Relaxation rate of a facilitated spin chain

In equilibrium the sites of an infinite chain independently hold 0 or 1, with probabilities 1/3 and 2/3. Site i is redrawn at rate 1 if at least one of the sets {i − 2}, {i − 1}, {i + 1} and {i + 2} holds only 1's, and is frozen otherwise. Bound the generator's gap Δ.

All bounds are rounded outwards (lower ones down, upper ones up). The percentage width comes from the printed bounds.

Minus the generator is H = Σhᵢ, where hᵢ = g(1 − average over site i), and the rate g depends on the context, which is written with a dot for that site. A site with 11 on its right is always mobile, so that string can spread to free any site, and only constants are invariant.

On 2 free sites (in parentheses) between fixed ones, the nonzero blocks of H are
00(00,01,10,11)01 (and 1 more with this spectrum): [[2,−2,0,0], [−1,3,0,−2], [0,0,2,−2], [0,−1,−1,2]]/3, characteristic polynomial x(x − 1)(3x² − 6x + 2), eigenvalues 0, (3 − √3)/3, 1, (3 + √3)/3
00(00,01,10,11)10 (and 12 more with this spectrum): [[4,−2,−2,0], [−1,3,0,−2], [−1,0,3,−2], [0,−1,−1,2]]/3, eigenvalues 0, 1 (×2), 2
00(01,10,11)00: [[2,0,−2], [0,2,−2], [−1,−1,2]]/3, eigenvalues 0, 2/3, 4/3

On 3 free sites, the slowest blocks of H are
00(000,001,010,011,100,101,110,111)01 (and 1 more with this spectrum): [[2,−2,0,0,0,0,0,0], [−1,5,0,−2,0,−2,0,0], [0,0,4,−2,0,0,−2,0], [0,−1,−1,4,0,0,0,−2], [0,0,0,0,4,−2,−2,0], [0,−1,0,0,−1,4,0,−2], [0,0,−1,0,−1,0,4,−2], [0,0,0,−1,0,−1,−1,3]]/3, characteristic polynomial x(x − 1)(x − 2)(9x² − 24x + 14)(9x³ − 39x² + 46x − 14), eigenvalues 0, 0.474, (4 − √2)/3, 1, 1.26, …
00(000,001,010,011,100,101,110,111)10 (and 4 more with this spectrum): [[4,−2,−2,0,0,0,0,0], [−1,5,0,−2,0,−2,0,0], [−1,0,5,−2,0,0,−2,0], [0,−1,−1,4,0,0,0,−2], [0,0,0,0,4,−2,−2,0], [0,−1,0,0,−1,4,0,−2], [0,0,−1,0,−1,0,4,−2], [0,0,0,−1,0,−1,−1,3]]/3, characteristic polynomial x(x − 1)²(x − 2)²(9x³ − 45x² + 66x − 28), eigenvalues 0, 0.751, 1 (×2), 1.52, 2 (×2), …

A short certificate, checked exactly, is M = 0.5{h₁,h₂} + 0.5{h₂,h₃} + {h₁,h₃} + ΣᵢΣ_P aᵢ(P) Pᵢ ≥ 0, where h = ΣP, with one projector P for each context:
context | a₁, a₂, a₃ | 1 − Σa
00·01 | 0.5, −0.18, 0.46 | 0.22
00·10 | 0.1, 0.35, 0.33 | 0.22
00·11 | 0.45, 0, 0.33 | 0.22
01·00 | 0.3, 0.35, 0.13 | 0.22
01·01 | 0.8, −0.3, 0.28 | 0.22
01·10 | 0.2, 0.4, 0.18 | 0.22
01·11 | 0, 0.5, 0.28 | 0.22
10·00 | 0.45, −0.18, 0.51 | 0.22
10·01 | 0.7, −0.6, 0.68 | 0.22
10·10 | 0.4, −0.3, 0.68 | 0.22
10·11 | 0.2, −0.1, 0.68 | 0.22
11·00 | 0.35, 0, 0.43 | 0.22
11·01 | 0.7, −0.1, 0.18 | 0.22
11·10 | 0.3, 0.5, −0.02 | 0.22
11·11 | 0, 0.9, −0.12 | 0.22
The anticommutators have total weight 1 at each distance up to 2, as in H², and farther terms commute and have products ≥ 0. So the translates of M add up to at most H² − 0.22H, and Δ ≥ 0.22.

Upper bounds. A test function Σₓe^(ikx)uₓ gives Δ ≤ f/S, its Dirichlet form over its variance, per site. Below, [w] is 1 where the string w occurs and 0 elsewhere. For u = [0] at k = 0, f sums probability × rate × |change|² over one direction of each move that contributes: 0(1→0)1 4/27 × 1/3 × 1; 00(1→0)01 4/243 × 1/3 × 1; 10(1→0)0 4/81 × 1/3 × 1; 1(1→0) 4/9 × 1/3 × 1. S is the Fourier sum of the covariances at all distances, and both come from unrounded values. The best few distinct bounds from each length of string, with k the best multiple of π/2 or π/3 for each u:
u | mean | covariance at distance 0, 1, … | k | S | f | Δ ≤
[0] | 1/3 | 2/9 | 0 | 2/9 | 160/729 | 80/81
[01] | 2/9 | 14/81, −4/81 | π | 22/81 | 232/729 | 116/99
[11] | 4/9 | 20/81, 8/81 | 0 | 4/9 | 40/81 | 10/9
[101] | 4/27 | 92/729, −16/729, 8/729 | π | 140/729 | 160/729 | 8/7
[111] | 8/27 | 152/729, 80/729, 32/729 | 0 | 376/729 | 472/729 | 59/47
[0000] | 1/81 | 80/6561, 26/6561, 8/6561, 2/6561 | 0 | 152/6561 | 8/243 | 27/19
[00000] | 1/243 | 242/59049, 80/59049, 26/59049, 8/59049, … | 0 | 158/19683 | 8/729 | 108/79
[000000] | 1/729 | 0.00137, 0.000455, 80/531441, 26/531441, … | 0 | 1444/531441 | 8/2187 | 486/361
Optimizing u on 2, 3, 7, 9 sites (2, 4, 64, 256 parameters, 0.5 s) gives Δ ≤ 0.987, 0.979, 0.918, 0.895 at k = 0.

Lower bounds. Let εₘ be the least nonzero level of m consecutive terms with the worst fixed boundary. Terms more than 2 apart commute, so their products are ≥ 0, and ‖h‖ ≤ 1. Squaring the block and adding its translates, as Knabe did, then gives Δ ≥ (mεₘ − 2²)/(m − 2), which no length below makes positive. More flexibly, a semidefinite program makes Σᵢⱼhᵢhⱼ/(m − |i − j|) − γΣhᵢ/m + Y⊗1 − 1⊗Y ≥ 0 on the block, where Y acts on the excited states of m − 1 terms, within each class of strings that they connect. Over all translates Y cancels and only distant products are missing, so H² ≥ γH and Δ ≥ γ.
m | largest matrix | εₘ ≥ | that boundary | unknowns in Y | γ | seconds
3 | 8 | 0.4739 | 00…01 | 93 | 0.270 | 0.1
4 | 16 | 0.4392 | 00…01 | 441 | 0.362 | 0.2
5 | 32 | 0.4272 | 00…01 | 1905 | 0.392 | 2
6 | 64 | 0.4155 | 00…01 | 7905 | 0.397 | 79
7 | 128 | 0.4086 | 00…01 | – | not run | 0.09
8 | 256 | 0.4036 | 00…01 | – | not run | 0.4

What mattered at m = 5. Each version of that inequality is limited by a worst block state (uncertified), whose products at distance 0, 1, … add up to about the best γ, in units of its energy. With Y = 0 it has 26.1, 11.4, 25.0, 11.4, 26.1% of its energy on successive terms (averaged over degenerate states), whereas Y forces equal shares.
version | % of its energy in the leading contexts | products by distance | γ
Y = 0 | 00·01: 37, 10·00: 37, 00·10: 9, 01·00: 9, the rest: 8 | 1.000, −0.133, −0.780, 0.023, 0.008 | 0.117
no products beyond distance 2 | 00·01: 30, 10·00: 30, 00·11: 9, 11·00: 9, the rest: 22 | 1.000, 0.055, −0.736 | 0.319
full | 00·01: 32, 10·00: 32, 00·11: 9, 11·00: 9, the rest: 18 | 1.000, 0.083, −0.725, 0.023, 0.011 | 0.392

So 0.397 ≤ Δ ≤ 0.895, a width of 56% of the upper bound.